Lower bounds from smaller clusters, for charges (+3, −2, −2, +3) of masses (2, 2, 2, 1)

Four point charges move in continuous three-dimensional space, with H = Σ pᵢ²/2mᵢ + Σᵢ<ⱼ qᵢqⱼ/rᵢⱼ and ħ = 1. Particles 1 to 4 have charges +3, −2, −2, +3 and masses 2, 2, 2, 1. E is the bottom of the spectrum, at zero total momentum, with identical particles symmetric in space. Labels such as 12 name groups of particles. Bound E by splitting H.

Bounds are rounded outwards (lower ones down, upper ones up). Gaps, and percentages of them, come from the printed numbers.

If H is split into pieces, E is at least the sum of their ground energies. An attraction −g/r with kinetic energy νk²/2, where the momentum k is conjugate to the separation, has the ground energy −g²/(2ν). An isolated pair has ν = 1/mᵢ + 1/mⱼ:
attracting pairs | g | ν | energy alone
12, 13 | 6 | 1 | −18
24, 34 | 6 | 1.5 | −12

Drop the repulsions (14, 23) and divide each particle's kinetic energy equally among its attractions. Rounded down, the pairs get ν₁₂ = ν₁₃ = 0.5; ν₂₄ = ν₃₄ = 0.75, so E ≥ −½[2 × 36/0.5 + 2 × 36/0.75] = −120.00. Better, particle 1 gives 0.5 to 12 and 0.5 to 13; 2 gives 0.75 to 12 and 0.25 to 24; 3 gives 0.75 to 13 and 0.25 to 34; 4 gives 0.5 to 24 and 0.5 to 34. Then ν₁₂ = ν₁₃ = ν₂₄ = ν₃₄ = 0.625, and E ≥ −½[4 × 36/0.625] = −115.20.

At zero total momentum p₁ can be eliminated, and any combination Σcₙpₙ with cⱼ − cᵢ = 1 (and c₁ = 0) is conjugate to the separation of i and j. A semidefinite program picks
k₁₂ = p₂ + 0.36p₃ + 0.56p₄, ν₁₂ = 0.794
k₁₃ = 0.36p₂ + p₃ + 0.56p₄, ν₁₃ = 0.794
k₂₄ = −0.29p₂ + 0.13p₃ + 0.71p₄, ν₂₄ = 0.979
k₃₄ = 0.13p₂ − 0.29p₃ + 0.71p₄, ν₃₄ = 0.979
To three decimals, Σνk² is 0.996p₂² + 0.996p₃² + 1.485p₄² + 0.996p₂·p₃ + 0.987p₂·p₄ + 0.987p₃·p₄, and twice the kinetic energy is p₂² + p₃² + 1.5p₄² + p₂·p₃ + p₂·p₄ + p₃·p₄. Unrounded, the latter minus the former is positive semidefinite. So E ≥ −½[2 × 36/0.794 + 2 × 36/0.979] ≥ −82.12.

A triple can also keep part of a repulsion. Each takes a positive part of the kinetic form, which fixes its three ν (rounded here, with their shares of the isolated values; the rest of each is spent in triples that lack that pair). Its energy is at least inf (hφ)/φ for its Hamiltonian h and any φ > 0 (Barta). Here log φ is a polynomial of 255 terms in compactified distances, and Bernstein expansions verify the infimum. With optimized shares:
123: potential −2.4/r₁₂ − 2.4/r₁₃ + 2.84/r₂₃, with ν₁₂ = 0.3874 (39%), ν₁₃ = 0.3874 (39%), ν₂₃ = 0.0189 (1.9%). Its pair 12 alone would have −7.434, and the triple is above −7.498.
124 (and likewise 134): potential −3.6/r₁₂ − 4.44/r₂₄ + 4.5/r₁₄, with ν₁₂ = 0.5872 (59%), ν₂₄ = 0.8708 (58%), ν₁₄ = 0.2107 (14%). Its pair 24 alone would have −11.32, and the triple is above −11.432.
234: potential −1.56/r₂₄ − 1.56/r₃₄ + 1.16/r₂₃, with ν₂₄ = 0.4834 (32%), ν₃₄ = 0.4834 (32%), ν₂₃ = 0.0090 (0.90%). Its pair 24 alone would have −2.517, and the triple is above −3.644.
So E ≥ −7.498 − 2 × 11.432 − 3.644 ≥ −34.01.

From above, the separately calculated fragments 12 + 34 give E ≤ −30.00, which 200 correlated Gaussians don't improve. Relative to that energy:
pieces | E ≥ | gap | seconds
pairs, equal shares | −120.00 | 300% | –
pairs, tuned shares | −115.20 | 284% | –
pairs, mixed momenta | −82.12 | 174% | 0.02
triples | −34.01 | 13% | 57
Thus −34.01 ≤ E ≤ −30.00, from the row for triples. Triples close 92% of the gap that pairs leave.

The rest is uncertified. The triples' own trial energies add up to −33.71, so up to about 7.5% of their gap comes from bounding them, and the rest from the splitting. With the repulsions dropped, the best triples would give about −79.5. The last column is the loss, relative to |E|, of the best splitting without that triple and its copies.
triple | loss without it
123 | 25%
124 (×2) | 86%
234 | 7.4%